Ground-state bootstrap of a Kerr oscillator and one linear mode with one- and two-photon driving

Bosonic modes a and b have, with no cut-off on the number of quanta,
  H = a†²a² − a†a − 2(a†² + a²) + 2b†b − (b† + b) − 0.25(a†b† + ab).
Bound its lowest eigenvalue E₀ on both sides.

Bounds, including derived ones, are rounded outwards (lower ones down, upper ones up). Widths and growth factors come from the printed numbers, and keep two significant digits.

Means are taken in a ground state, averaged over complex conjugation, so they are real. The equations of motion are
  [a, H] = 2a†a² − 4a† − a − 0.25b†
  [b, H] = −0.25a† + 2b − 1
Stationarity, ⟨[O, H]⟩ = 0, gives
  O = a: 2⟨a†a²⟩ − 5⟨a⟩ − 0.25⟨b⟩ = 0
  O = b: −0.25⟨a⟩ + 2⟨b⟩ − 1 = 0
  O = a²: 4⟨a†a³⟩ − 8⟨a†a⟩ − 0.5⟨b†a⟩ − 4 = 0
  O = a†b: −2⟨a†b†a²⟩ − 0.25⟨a²⟩ + 4⟨ab⟩ + 3⟨b†a⟩ + 0.25⟨b²⟩ − ⟨a⟩ = 0
  O = ab: 2⟨a†a²b⟩ − 0.25⟨a†a⟩ + ⟨ab⟩ − 4⟨b†a⟩ − 0.25⟨b†b⟩ − ⟨a⟩ − 0.25 = 0
No operator lowers the ground energy, so ⟨O†[H, O]⟩ ≥ 0:
  O = a: −2⟨a†²a²⟩ + 4⟨a²⟩ + ⟨a†a⟩ + 0.25⟨ab⟩ ≥ 0
  O = a†: 2⟨a†²a²⟩ − 4⟨a²⟩ + 3⟨a†a⟩ − 0.25⟨ab⟩ − 1 ≥ 0
  O = b: 0.25⟨ab⟩ − 2⟨b†b⟩ + ⟨b⟩ ≥ 0
  O = b†: −0.25⟨ab⟩ + 2⟨b†b⟩ − ⟨b⟩ + 2 ≥ 0
  O = a†a: 8⟨a²⟩ + 0.25⟨ab⟩ ≥ 0
  O = a†b: 2⟨a†²b†a²b⟩ + 0.25⟨a†a²b⟩ − 4⟨b†a²b⟩ + ⟨a†b†ab⟩ − 0.25⟨b†ab²⟩ + ⟨a†ab⟩ + 0.5⟨ab⟩ − 3⟨b†b⟩ + ⟨b⟩ ≥ 0

By themselves, squares O†O with O above weight 2 add nothing, since their leading terms can't cancel. They count in the rows that impose both ⟨O†O⟩ ≥ 0 and ⟨O†[H, O]⟩ ≥ 0. The weights are 1 for a and 2 for b. The table has the least and greatest ⟨H⟩ that the constraints allow, for all O up to a weight, from exactly checked semidefinite duals. The width between them is relative to 0.0488, the best upper bound's gain over the best coherent state, whose energy is about −7.2264.

constraints | free moments | lower | upper | width | seconds
squares only | 16 | −7.3179 | none | — | 0.02
both, weight 2 | 14 | −7.3179 | −3.4041 | 80 | 0.06
both, weight 3 | 33 | −7.2766 | −6.4720 | 16 | 0.2
both, weight 4 | 60 | −7.27523328 | −7.0368 | 4.9 | 0.7
both, weight 5 | 102 | −7.2752328171 | −7.2752295 | 6.8×10⁻⁵ | 7
both, weight 6 | 154 | −7.2752328170 | −7.2752328169 | 2.0×10⁻⁹ | 44

A trial state with 30 oscillator states a mode gives E₀ ≤ −7.2752328169. With constraints left out at weight 5, and a looser tolerance that alone can cost up to 5×10⁻¹⁰, each bound's distance from the opposite end of the best interval, [−7.2752328170, −7.2752328169], grows by the factor in brackets:

restriction | lower | upper
O above weight 2 only annihilates | −7.2771 (×9.3×10⁶) | −6.4713 (×2.4×10⁵)
O above weight 2 has at most one creation operator | −7.2752344 (×7900) | −7.0928 (×55000)
no O above weight 2 mixes modes | −7.2752364 (×18000) | −6.5950 (×2.1×10⁵)
⟨O†[H, O]⟩ ≥ 0 only to weight 4, stationarity kept | −7.2752328223 (×27) | −7.2742 (×310)
⟨O†O⟩ only to weight 4 | −7.2752328195 (×13) | −7.27496 (×82)

With ⟨H⟩ at most the trial state's energy, the constraints bound other means, beside uncertified values.

mean of | certified at weight 5 | an optimum with squares only
a†a | [2.62263, 2.62264] | 2.67
b†b | [0.49338, 0.49339] | 0.48
a†²a² | [6.50739, 6.50740] | 6.45
a† + a | [3.23144, 3.23145] | 3.02
a†² + a² | [5.08179, 5.08180] | 5.06
a†b + b†a | [2.26513, 2.26514] | 2.16
a†b† + ab | [2.31699, 2.31700] | 2.26
a†b†ab | [1.34456, 1.34458] | not fixed

The best coherent state, rounded to a = 1.6 and b = 0.7, gives E₀ ≤ −7.2264. The ratio ⟨a†²a²⟩/⟨a†a⟩² is in [0.9460, 0.9461], so the number distribution is narrower than Poisson's. The variance of a + a† is in [0.8847, 0.8849], below the vacuum's 1. The covariance of a†a and b†b is positive, in [0.05057, 0.05063].